11 repelling beads joined by 10 springs into a tree

Classical beads a to k move in a plane. Each of the springs ab, bc, bk, cd, de, dg, dh, di, dj, ef has the energy r²/2, and each of the 55 pairs of beads adds −ln r, r being their distance. Springs can cross. Enclose the lowest energy E₀.

Bounds are rounded outwards (lower ones down, upper ones up), the best c down, and energies in other dimensions up. Unless stated otherwise, gaps come from the printed bounds.

For any w > 0, −ln r ≥ m(w) − wr²/2 with m = (1 + ln w)/2, and equality at w = 1/r². Giving each pair a weight w leaves Σ m(w) plus a quadratic form in the positions, with the matrix Ω = L − L(w), where L is the springs' graph Laplacian and L(w) that of the weights. So Ω ⪰ 0 proves E₀ ≥ Σ m(w).

Equal weights. The degrees are 1, 3, 2, 6, 2, 1, 1, 1, 1, 1, 1, and det(λ − L) = λ(λ − 1)⁴(λ⁶ − 16λ⁵ + 90λ⁴ − 222λ³ + 240λ² − 96λ + 11). Its lowest nonzero root, 0.1906, must cover the eigenvalue 11w of L(w), so w = 0.01732 (rounded down) and E₀ ≥ −84.04.

Paths. There are 10, 20, 12, 11, 2 pairs at graph distances D = 1, 2, 3, 4, 5. Try w = c/D². By Cauchy–Schwarz a pair's r² is at most D times the sum of r² along a shortest path, so it loads each spring there by c/D, shared equally among such paths. The loads, divided by c, are
cd: 1 + 6/2 + 8/3 + 11/4 + 2/5 = 9.8167
bc: 1 + 3/2 + 7/3 + 11/4 + 2/5 = 7.9833
de: 1 + 6/2 + 6/3 + 3/4 + 2/5 = 7.15
dg dh di dj: 1 + 5/2 + 2/3 + 2/4 = 4.6667
ef: 1 + 1/2 + 5/3 + 1/4 + 2/5 = 3.8167
ab bk: 1 + 2/2 + 1/3 + 5/4 + 1/5 = 3.7833
Loads up to 1 keep Ω ⪰ 0, so c ≈ 0.1019. The unrounded c gives m ≈ −0.6420, −1.3352, −1.7407, −2.0283, −2.2515 and E₀ ≥ −80.83. Testing Ω directly allows c = 0.1576, for −68.83.

Free weights. E is convex in the Gram matrix of the beads, so its minimum in 10 dimensions is easy to find, and its unrounded distances give the best w, here rounded down.
pairs | D | r | w | m | r in 2D
ab bk | 1 | 1.722 | 0.337 | −0.0438 | 1.72
bc | 1 | 3.080 | 0.105 | −0.6269 | 3.10
cd | 1 | 3.696 | 0.0731 | −0.8080 | 3.78
de | 1 | 3.013 | 0.11 | −0.6036 | 3.15
dg dh di dj | 1 | 1.836 | 0.296 | −0.1087 | 1.65–1.78
ef | 1 | 1.834 | 0.297 | −0.1070 | 1.86
ac ck | 2 | 4.607 | 0.0471 | −1.0277 | 4.63
ak | 2 | 1.935 | 0.267 | −0.1603 | 1.93
bd | 2 | 6.777 | 0.0217 | −1.4152 | 6.88
ce | 2 | 6.497 | 0.0236 | −1.3733 | 6.93
cg ch ci cj | 2 | 4.397 | 0.0517 | −0.9811 | 3.42–5.03
df | 2 | 4.847 | 0.0425 | −1.0791 | 5.00
eg eh ei ej | 2 | 3.474 | 0.0828 | −0.7457 | 2.57–4.13
gh gi gj hi hj ij | 2 | 2.870 | 0.121 | −0.5560 | 1.73–3.42
ad dk | 3 | 8.258 | 0.0146 | −1.6134 | 8.37
be | 3 | 9.528 | 0.011 | −1.7549 | 10.03
bg bh bi bj | 3 | 7.313 | 0.0186 | −1.4923 | 6.35–8.04
cf | 3 | 8.284 | 0.0145 | −1.6168 | 8.79
fg fh fi fj | 3 | 5.118 | 0.0381 | −1.1338 | 4.24–5.90
ae ek | 4 | 10.981 | 0.00829 | −1.8964 | 11.50
ag ah ai aj gk hk ik jk | 4 | 8.754 | 0.013 | −1.6714 | 7.62–9.65
bf | 4 | 11.280 | 0.00785 | −1.9236 | 11.89
af fk | 5 | 12.716 | 0.00618 | −2.0432 | 13.35
Ω has the diagonal 0.268, 2.106, 1.483, 4.54, 1.211, 0.473, 0.124, 0.124, 0.124, 0.124, 0.268, and exact elimination finds only the positive pivots 0.268, 0.465, 0.171, 0.477, 0.588, 0.0008, 0.002, 0.002, 0.002, 0.0005. So E₀ ≥ −59.28. Weights of 14 digits (<0.01 s) give −59.21, and with the best of 150 descents in 2D,
−59.21 ≤ E₀ ≤ −58.10.

Relative to the spring energy, which the virial theorem fixes at 27.5, the gap is 94% with equal weights, 83% with paths, 39% with the best c and 4.0% with free weights. The relaxed optimum spans 6 dimensions (numerically), with Σx² = 189, 6.24, 4.12, 4.12, 4.12, 1.87 along its principal axes. The trial has Σx² = 207, 10.5. Of the gap, from unrounded values, 0.2% is the quadratic form Ω, and the tangents lose 99.8%, led by the rows of gh (40.1%), eg (19.6%) and cg (13.4%). The best energies found in 1D (−54.23) and in 3D (−59.01) obey the same bound.